Stark shift of 2-iodo-1,3-butadiene at 10 kV/cm

Treat 2-iodo-1,3-butadiene (SMILES C=CC(=C)I), with the dihedral C–C–C–C near 180°, as a rigid rotor with principal axes a, b and c, ignoring nuclear spin and any torsion or inversion (whose tunnelling can average away a component of a real dipole). Its calculated dipole (B3LYP/def2-SVPD) is 1.38 D along the a axis and 0.43 D along the b axis. With no angular momentum about the field, a state is a function of the field's direction n = (x, y, z) in the frame (a, b, c). In GHz, with its rounded rotational constants, a coupling of 0.5034 per D·kV/cm and L = −i n×∇ on the unit sphere,

H = 4.59 L_x² + 1.83 L_y² + 1.31 L_z² − 6.95x − 2.16y.

Bound its lowest eigenvalue E, and how well 10 kV/cm orients the dipole. All claims are about this model, not about experiment.

Bounds, including derived ones and any figure marked "at least", are rounded outwards (lower ones down, upper ones up), and the field term's minimum is rounded down. Gaps and percentages come from the printed bounds.

The field term alone gives E ≥ −7.27792. To use the kinetic energy, take Barta's bound E ≥ min Hψ/ψ with ψ = exp(k·n). The linear part of this local energy is (3.14k_x − 6.95)x + (5.9k_y − 2.16)y, when k_z = 0, and the rest is −4.59(n×k)_x² − 1.83(n×k)_y² − 1.31(n×k)_z². Cancelling the linear part, with k ≈ (2.21, 0.366, 0), proves E ≥ −9.59, worse than before. The better choice k = (1.1, 0.24, 0) has

Hψ/ψ ≈ −3.496x − 0.744y − 0.0755x² + 0.6917xy − 1.5851y² − 2.4787z².

Add 2.479(x² + y² + z² − 1), which is zero, and complete the squares:

2.404(x + 0.1439y − 0.7273)² + 0.8441(y − 0.1427)² + 0.000316z² − 3.7674.

Done in exact fractions, this gives E ≥ −3.768.

From above, k = (1.4, 0.28, 0) has |⟨n⟩| = coth 2|k| − 1/(2|k|) = 0.656434, with |k| = 1.42773, and energy (0.656434/1.42773)(1.57·1.4² + 2.95·0.28² − 6.95·1.4 − 2.16·0.28). Hence E ≤ −3.230.

For a convergent ladder, keep the spherical harmonics up to J, and within the rest replace the field term by its minimum, about −7.27792. That lowers H and leaves only shell J + 1 coupled; higher shells lie above 1.31(J + 2)(J + 3) − 7.27792. At J = 0 the coupled levels solve E = −6.95²/[3(−4.138 − E)] − 2.16²/[3(−1.378 − E)], the rest of shell 1 lies at −0.858, and the bound is the least of all these.

J | lower | Ritz (upper) | gap/|E| | time
0 | −6.7 | 0 | 206% | 5 ms
1 | −3.73 | −2.86 | 27% | 4 ms
2 | −3.264 | −3.234 | 0.92% | 5 ms
3 | −3.25440 | −3.25395 | 0.014% | 6 ms
4 | −3.2543086 | −3.2543053 | 0.00010% | 6 ms
5 | −3.2543081 | −3.2543080 | 3.1×10⁻⁶% | 8 ms

So the exponentials miss E by 16% from below and 0.75% from above, and the ladder passes them at J = 1 and J = 2. Second-order perturbation theory, −(6.95²/3.14 + 2.16²/5.9)/3 = −5.39, is too low by at least 2.1. Harmonic libration about the field, with quanta 4.367 and 5.493, gives half their sum less 7.27792, or −2.348, too high by at least 0.90. Taken alone, the dipole along a gives [−3.1130, −3.1129] and the dipole along b gives [−0.25597, −0.25596]; their sum is too low by at least 0.11.

E is concave in the field, and its slope against the relative field is −√(6.95² + 2.16²)⟨cos⟩, for the angle between dipole and field. At 9.9 and 10.1 kV/cm it is at least −3.20658 and −3.30217, against at most −3.2543 midway. So (−3.20658 + 3.2543)/0.01 ≤ √(6.95² + 2.16²)⟨cos⟩ ≤ (−3.2543 + 3.30217)/0.01, and for 2-iodo-1,3-butadiene ⟨cos⟩ lies in [0.6556, 0.6578]. The last Ritz state has ⟨n⟩ = (0.647, 0.13, 0), uncertified, for a dipole along (0.955, 0.297, 0). The next eigenvalue of this H, 3.14 above E without a field, lies in [3.503911, 3.503913] by the last row's matrices, which is 6.75821 to 6.75823 above it.

Gaps and ratios use the printed bounds unless stated. Intermediate decimals and uncertified values are each rounded from full precision. The comparisons with E use the table's best bounds, which are tighter than the worked exponentials'.